Is there a bond in the 2sσ state of LiHe⁴⁺?

An electron in ℝ³ has H = −½Δ − 3/r_A − 2/r_B in atomic units, with A and B fixed R apart. In ξ = (r_A+r_B)/R and η = (r_B−r_A)/R, the level that becomes 2s in the united atom, 2sσ, has axial angular momentum m = 0, one node in ξ and no node in η. With its energy E(R), does W = E + 6/R have a well, or dip under its limit at infinite R?

Bounds are rounded outwards (lower ones down, upper ones up), with distances after "good to" rounded up. The percentage and the limit on t come from the printed numbers, and are rounded down.

At large R, 2sσ becomes A's n = 2 parabolic state with n₁ = 1, n₂ = 0, at −9/8. There W ≈ −9/8 + 4/R + 2/R² − 4/(3R³) (uncertified), which repels at long range through the charges 2 and 2 of the fragments.

With E = −2p²/R², 2r_Ar_B(H−E) is the sum of X = −∂(ξ²−1)∂ + p²(ξ²−1) − 5Rξ on ξ > 1 and Y = −∂(1−η²)∂ + p²(1−η²) − Rη on |η| < 1. X's second eigenvalue α and Y's lowest β grow with p and cancel at the level, so 2sσ lies above a trial energy exactly when α + β > 0 there. On Laguerre and Legendre series, X and Y are diagonal plus a sum of squares. Dropping the squares beyond a cut gives exact floors under α and β, and zeroing the coefficients beyond it gives ceilings. At R = 40, cuts at N Laguerre and L Legendre terms give:
N | L | W ≥ | W ≤ | above −9/8?
3 | 8 | −1.431 | −0.862 | undecided
3 | 10 | −1.238 | −0.957 | undecided
3 | 12 | −1.100 | −1.002 | yes
3 | 14 | −1.043 | −1.018 | yes
3 | 16 | −1.028 | −1.022 | yes
3 | 18 | −1.025 | −1.023 | yes

By the virial theorem the product RE falls as R grows, with slope −⟨−½Δ⟩. So a floor under E at R keeps W ≥ −9/8 inwards as far as (RE + 6)/(−9/8). From R = 40:
E(40) ≥ −1.18, so RW ≥ 40×(−1.18) + 6 = −41.2, good to 36.7.
E(36.7) ≥ −1.18, so RW ≥ 36.7×(−1.18) + 6 = −37.306, good to 33.2.
E(33.2) ≥ −1.19, so RW ≥ 33.2×(−1.19) + 6 = −33.508, good to 29.8.
E(29.8) ≥ −1.19, so RW ≥ 29.8×(−1.19) + 6 = −29.462, good to 26.2.
E(26.2) ≥ −1.2, so RW ≥ 26.2×(−1.2) + 6 = −25.44, good to 22.7.
E(22.7) ≥ −1.21, so RW ≥ 22.7×(−1.21) + 6 = −21.467, good to 19.1.
E(19.1) ≥ −1.23, so RW ≥ 19.1×(−1.23) + 6 = −17.493, good to 15.6.
E(15.6) ≥ −1.25, so RW ≥ 15.6×(−1.25) + 6 = −13.5, good to 12.
E(12) ≥ −1.28, so RW ≥ 12×(−1.28) + 6 = −9.36, good to 8.4.
E(8.4) ≥ −1.34, so RW ≥ 8.4×(−1.34) + 6 = −5.256, good to 4.7.
E(4.7) ≥ −1.48, so RW ≥ 4.7×(−1.48) + 6 = −0.956, good to 0.9.
E(0.9) ≥ −2.24, so RW ≥ 0.9×(−2.24) + 6 = 3.984, which isn't negative.
These 12 steps (80 ms) prove W ≥ −9/8 for all R ≤ 40. They exclude neither a well above −9/8 nor one beyond 40. The 4/R alone would allow steps of 4/(9/8) ≈ 3.56; the first is 3.3, and the shortest but the last 3.3.

At R = 40, E ≤ −1.1737 lies at least 0.0487 under −9/8, which is at least 32.4% of the repulsion 6/40. Multiplying both charges by t and dividing R by t multiplies E by t² and the repulsion by t³, so 2sσ would dip under its limit for t < 0.324.